Bose–Hubbard model on the dimerized chain at fixed chemical potential: moment bootstrap

Each site of the infinite dimerized chain (odd and even bonds alternate) holds any number of bosons, n = b†b. A site has 1 odd bond and 1 even bond.
H = −Σ_odd (b_i†b_j + h.c.) − 2 Σ_even (b_i†b_j + h.c.) + Σ n_i(n_i − 1) + ½ Σ n_i.
Bound e, the lowest energy per site over all particle numbers.

Bounds and proved ranges are rounded outwards (lower ends down, upper ends up). Gaps come from the rounded bounds.

For a first lower bound, dropping (b_i − b_j)†(b_i − b_j) ≥ 0 from every bond leaves n(n − 1) − (5/2)n on each site. For n = 0, 1, 2, … this convex function starts 0, −5/2, −3, −3/2, 2, so e ≥ −3.

Trial states give the upper bounds −1.8879 from a mean-field product with ⟨n⟩ = 1.45 and |⟨b⟩| = 1.17; −1.9971 from a product of clusters of 4 sites; −2.0169, −2.0381, −2.0398 and −2.0402 from matrix-product states of bond dimension 2, 4, 8 and 12.

The bootstrap works with the moments of a large periodic lattice's ground state, which stays a ground state when averaged over the space group, complex conjugation and the global phase. Let 1 be a neighbour of site 0 across an odd bond and 2 be a neighbour across an even bond, and average over the choices. Then
e = ½⟨n⟩ + ⟨b†²b²⟩ − ⟨b₀†b₁⟩ − 2⟨b₀†b₂⟩.
Minimizing this under constraints that the ground state obeys gives a lower bound. For any operators O, the matrix ⟨O†O′⟩ is positive (positivity), and ⟨[H, O]⟩ = 0 (stationarity). As no O can lower the energy, the matrix G(O, O′) = ½⟨O†[H, O′] + O′†[H, O]⟩ is positive too (stability). For example,
G(b, b) = −½⟨n⟩ − 2⟨b†²b²⟩ + ⟨b₀†b₁⟩ + 2⟨b₀†b₂⟩
G(b†, b†) = 1/2 + (9/2)⟨n⟩ + 2⟨b†²b²⟩ − ⟨b₀†b₁⟩ − 2⟨b₀†b₂⟩
G(n, n) = ⟨b₀†b₁⟩ + 2⟨b₀†b₂⟩
G(b², b²) = −3⟨b†²b²⟩ − 4⟨b†³b³⟩ + 2⟨b₀†²b₀b₁⟩ + 4⟨b₀†²b₀b₂⟩
G(b†b², b†b²) = −(5/2)⟨b†²b²⟩ − (13/2)⟨b†³b³⟩ − 2⟨b†⁴b⁴⟩ + 2⟨b₀†²b₀b₁⟩ + 4⟨b₀†²b₀b₂⟩ + ⟨b₀†³b₀²b₁⟩ + 2⟨b₀†³b₀²b₂⟩
G(b†², b†²) = 6 + 36⟨n⟩ + 27⟨b†²b²⟩ + 4⟨b†³b³⟩ − 4⟨b₀†b₁⟩ − 8⟨b₀†b₂⟩ − 2⟨b₀†²b₀b₁⟩ − 4⟨b₀†²b₀b₂⟩
G(b, b†b²) = −(5/2)⟨b†²b²⟩ − 2⟨b†³b³⟩ + ⟨b₀†²b₀b₁⟩ + 2⟨b₀†²b₀b₂⟩

The first rung is positivity for the operators 1, b₀², b₀³, and b, b† and n on site 0 and its 2 neighbours. Later rungs add stationarity and stability, which grow with the moments in use, and these groups of operators with their adjoints (not counting any that the first rung has):
hops (16 operators): b_i†b_j, n_j on bonds with an end within two steps
far (24 operators): b within seven steps
two-step (6 operators): b_i†b_k for two-step paths that contain site 0
cubics (70 operators): b_i, n_i b_i, n_i b_j, b_i†b_j² on the hops' bonds
pairs (25 operators): b_i², b_i b_j there
quartics (37 operators): b_i†²b_i², b_i†²b_i b_j, n_i n_j there
integers: ⟨O†(n₀ − m)(n₀ − m − 1)O′⟩ is positive, for m = 0…3 and O of degree 2 or less
Each dual certificate is checked in interval arithmetic. Its residual is controlled by a priori bounds ⟨b†ᵏbᵏ⟩ ≤ 2.3, 3.4, 6.6, 14, … for k = 1, 2, …, which follow from G(bᵏ, bᵏ) ≥ 0.

Each row keeps the earlier constraints. Where there was a choice, the first column shows the gap that each candidate would leave, and the best was taken. Gaps to −2.0402 are relative to the size of the best trial state's hopping energy, which is 4.30.
gap if added | added | moments | largest matrix | e ≥ | gap | seconds (other candidates excluded)
– | first rung | 9 | 4 | −3.0626 | 24% | 0.01
– | stationarity and stability | 15 | 4 | −3.0626 | 24% | 0.02
hops 3.0%, far 24%, two-step 14%, cubics 6.4%, pairs 24%, quartics 20%, integers 22% | hops | 136 | 20 | −2.1688 | 3.0% | 0.05
far 3.0%, two-step 2.4%, cubics 1.4%, pairs 2.4%, quartics 1.3%, integers 3.0% | quartics | 372 | 57 | −2.0954 | 1.3% | 0.2
far 1.2%, two-step 1.0%, cubics 0.86%, pairs 1.3%, integers 1.1% | cubics | 1263 | 57 | −2.0772 | 0.86% | 2
far 0.78%, two-step 0.81%, pairs 0.86%, integers 0.85% | far | 1467 | 57 | −2.0739 | 0.78% | 4
two-step 0.71%, pairs 0.78%, integers 0.78% | two-step | 1564 | 63 | −2.0707 | 0.71% | 4
pairs 0.71%, integers 0.71% | integers | 1689 | 63 | −2.0706 | 0.71% | 8
– | pairs | 1823 | 63 | −2.0705 | 0.70% | 8
The last rung has 200 stationarity equations. Its gap is 2.2% without stability, 1.0% without hops, 0.97% without cubics, 0.92% without quartics, 0.80% without far, 0.78% without two-step, 0.73% without stationarity, 0.71% without integers and 0.71% without pairs.

Some optimal moments of the first and last rungs follow. They are uncertified, and quantities at an optimum use their unrounded values. Extremizing a moment on the last rung, with the energy held below the best trial state's, proves a range for it. A dash marks a first-rung moment that isn't in e, or a range that wasn't calculated.
moment | first rung | last rung | proved range
⟨n⟩ | 1.75 | 1.51 | 1.42 to 1.60
⟨b†²b²⟩ | 1.31 | 1.51 | 1.31 to 1.72
⟨b₀†b₁⟩ | 1.75 | 1.41 | 1.30 to 1.49
⟨b₀†b₂⟩ | 1.750 | 1.463 | –
⟨n₀n₁⟩ | – | 2.110 | –
⟨b†³b³⟩ | – | 0.924 | –
At the last optimum, G(b, b†b²)² ≤ G(b, b) G(b†b², b†b²) reads 0.558² ≤ 0.561 × 3.36. The density is strictly between 1 and 2, which excludes a Mott insulator of integer filling. Maximizing e under the same constraints, with no trial state, gives e ≤ −0.8780. In all, −2.0705 ≤ e ≤ −2.0402. Fitted to the last rung's moments, the operator A ≈ b₀ + 0.22n₀b₀ − 0.39 Σ_odd b_j − 0.84 Σ_even b_j + 0.024n₀ Σ_odd b_j + 0.05n₀ Σ_even b_j − 0.033 Σ_odd n_j b_j − 0.075 Σ_even n_j b_j has ⟨A†A⟩ = 0.0012 before rounding, against 1.5 for its first term alone, so its square is a nearly tight constraint.

With stationarity, stability, hops, quartics and cubics added, at other chemical potentials:
coefficient of Σ n | e ≥ | trial state's e | ⟨n⟩
3/2 | −0.831 | −0.801 | 0.86 to 1.08
1 | −1.388 | −1.353 | 1.13 to 1.35
0 | −2.899 | −2.857 | 1.66 to 1.88
−1/2 | −3.852 | −3.808 | 1.92 to 2.14